Stretching zero-point energy of acryloyl chloride

Consider the 7 bonds of acryloyl chloride (SMILES C=CC(=O)Cl), with the dihedral O–C–C–C near 0°, leaving out all other motion: 1 is C–C (1.483 Å, a = 1.88 Å⁻¹); 2 is C–C (1.339 Å, a = 1.84 Å⁻¹); 3 is C–O (1.189 Å, a = 2.28 Å⁻¹); 4 is C–Cl (1.810 Å, a = 1.73 Å⁻¹); 5 is C–H (1.091 Å, a = 1.9 Å⁻¹); 6 is C–H (1.094 Å, a = 1.9 Å⁻¹); 7 is C–H (1.093 Å, a = 1.9 Å⁻¹). With Δrᵢ a bond's extension and aᵢ its Morse parameter, let xᵢ = aᵢΔrᵢ ∈ ℝ, pᵢ = −i∂/∂xᵢ and yᵢ = 1 − exp(−xᵢ). Wilson's kinetic matrix and B3LYP/def2-SVP force constants, rounded and without couplings under 0.4%, give symmetric matrices g and f. In cm⁻¹, H = p·gp + y·fy, with

p·gp = 9.93p₁² + 9.51p₂² + 12.8p₃² + 5.65p₄² + 65.5(p₅² + p₆² + p₇²) − 4.9p₁p₂ − 7.3p₁p₃ − 3.4p₁p₄ − 4.6p₁p₅ − 5.3p₂p₅ − 5p₂p₆ − 5.1p₂p₇ − 5.7p₃p₄ − 4.8p₆p₇,
y·fy = 35300y₁² + 72100y₂² + 71000y₃² + 21400y₄² + 39600y₅² + 39300y₆² + 39400y₇² + 6400y₁y₂ + 9100y₁y₃ + 5100y₁y₄ − 430y₁y₆ − 1900y₂y₃ − 340y₂y₄ + 850y₂y₅ + 900y₂y₆ + 620y₂y₇ + 14000y₃y₄.

Bound its lowest eigenvalue E. All claims are about this model, not about experiment.

Bounds, including any figure marked "at least", are rounded outwards (lower ones down, upper ones up); within lower bounds, ε and d·η/2 are rounded up, and the bonds' energies down. The percentages below come from the printed numbers.

Uncoupled, each bond would be a Morse oscillator with energy √(gᵢᵢfᵢᵢ) − gᵢᵢ/4, in all 589.572 + 825.675 + 950.110 + 346.309 + 1594.153 + 1588.041 + 1590.081 = 7483.941. Since |2gᵢⱼpᵢpⱼ| ≤ ε(gᵢᵢpᵢ² + gⱼⱼpⱼ²) for ε = |gᵢⱼ|/√(gᵢᵢgⱼⱼ), and likewise for f, paying for the cross terms leaves the shares (0.105, 0.436, 0.34, 0.437, 0.802, 0.862, 0.86) of the gᵢᵢ and (0.746, 0.894, 0.715, 0.722, 0.992, 0.985, 0.994) of the fᵢᵢ. So E ≥ 165.44 + 515.93 + 468.94 + 194.69 + 1423.38 + 1464.27 + 1471.2 = 5703.85, and with one quantum in bond 1 the next level is at least 6033.16.

Completing a square with any vector field F(x) gives p·gp ≥ div F − F·g⁻¹F. Take F = N(y − η) for a matrix N with diagonal d, so that div F = Σdᵢ(1 − yᵢ), and put η = f⁻¹d/2. What remains is a quadratic form, and

E ≥ tr N − d·η/2 whenever f − Nᵀg⁻¹N ⪰ 0.

For N = diag(287.7, 528.7, 660.5, 207.2, 1463, 1501.5, 1502.6) that matrix has the pivots 23200, 38200, 19400, 10100, 3360, 3060, 5.06, and E ≥ 6151.2 − 45.15. The choice N = √(gf) makes the matrix vanish. Its trace is half the sum of the harmonic frequencies 591.8, 1053.3, 1642.3, 1895.0, 3160.0, 3228.5, 3269.2, which before their rounding is at least 7420.02. It has d = (551.01, 813.15, 930.48, 308.78, 1608.61, 1602.97, 1605.03) and η = (0.00639, 0.00511, 0.00576, 0.00461, 0.0203, 0.0204, 0.0203), whose unrounded values give d·η/2 ≤ 56.17.

From above, take the product of exp(−bᵢ(1 − mᵢ)xᵢ + bᵢyᵢ), with b = (59.62, 87.07, 74.48, 61.54, 24.59, 24.49, 24.53) and means ⟨y⟩ = m = (0.0069, 0.00519, 0.0058, 0.00545, 0.0203, 0.0204, 0.0203). Its energy is 3714.36 (kinetic) + 3714.34 (variances) + 56.91 (m·fm). Ritz's method multiplies it by polynomials in y. Each distance below is to the best opposite bound, 7363.85 or 7364.25, relative to the anharmonic correction 56.17.

method | bound | distance | time
N diagonal | ≥ 6106.05 | 2240% | 30 ms
N on bonds that meet (25 entries) | ≥ 7331.5 | 58% | 50 ms
N full (49 entries) | ≥ 7363.85 | 0.71% | 30 ms
degree 0 (1 function) | ≤ 7485.7 | 217% | 50 ms
degree 2 (36 functions) | ≤ 7376.0 | 22% | 50 ms
degree 4 (330 functions) | ≤ 7365.6 | 3.1% | 70 ms
degree 6 (1716 functions) | ≤ 7364.39 | 0.96% | 200 ms
degree 8 (6435 functions) | ≤ 7364.25 | 0.71% | 500 ms

Temple's inequality cannot start, since 6033.16 is 1330 below the trial energy. So 7363.85 ≤ E ≤ 7364.25 for acryloyl chloride, and the uncoupled value is too high by at least 110.

Forcing some entries of N to zero, and maximizing its trace again, shows what the 5 kinds of pair with the largest |NᵢⱼNⱼᵢ| are worth; the loss is the fall in the lower bound. Couplings are relative to the geometric mean of the diagonal, and the correlation of the y's is the Ritz state's.

pairs | bonds | in g | in f | correlation | loss
(1,3) | C–C, C–O | −0.324 | 0.091 | −0.200 | 180
(1,2) | C–C, C–C | −0.252 | 0.063 | −0.166 | 120
(1,4) | C–C, C–Cl | −0.227 | 0.093 | −0.179 | 100
(2,5) | C–C, C–H | −0.106 | 0.008 | −0.056 | 110
(2,7) | C–C, C–H | −0.102 | 0.006 | −0.052 | 99

For other masses, recalculate the full N, and the Ritz value at degree 8 with b and m adapted to the new g. A deuteron on bond 5 makes g₅₅ = 35.33 and 6939.03 ≤ E ≤ 6939.43. A deuteron on bond 6 makes g₆₆ = 35.33 and 6942.85 ≤ E ≤ 6943.25. A deuteron on bond 7 makes g₇₇ = 35.33 and 6942.25 ≤ E ≤ 6942.64. In this model deuterium therefore prefers bond 5 (C–H), by at least 2.8 cm⁻¹.

Gaps and ratios use the printed bounds unless stated. Intermediate decimals and uncertified values are each rounded from full precision. The final lower bound is that of the full N, kept to eight decimals.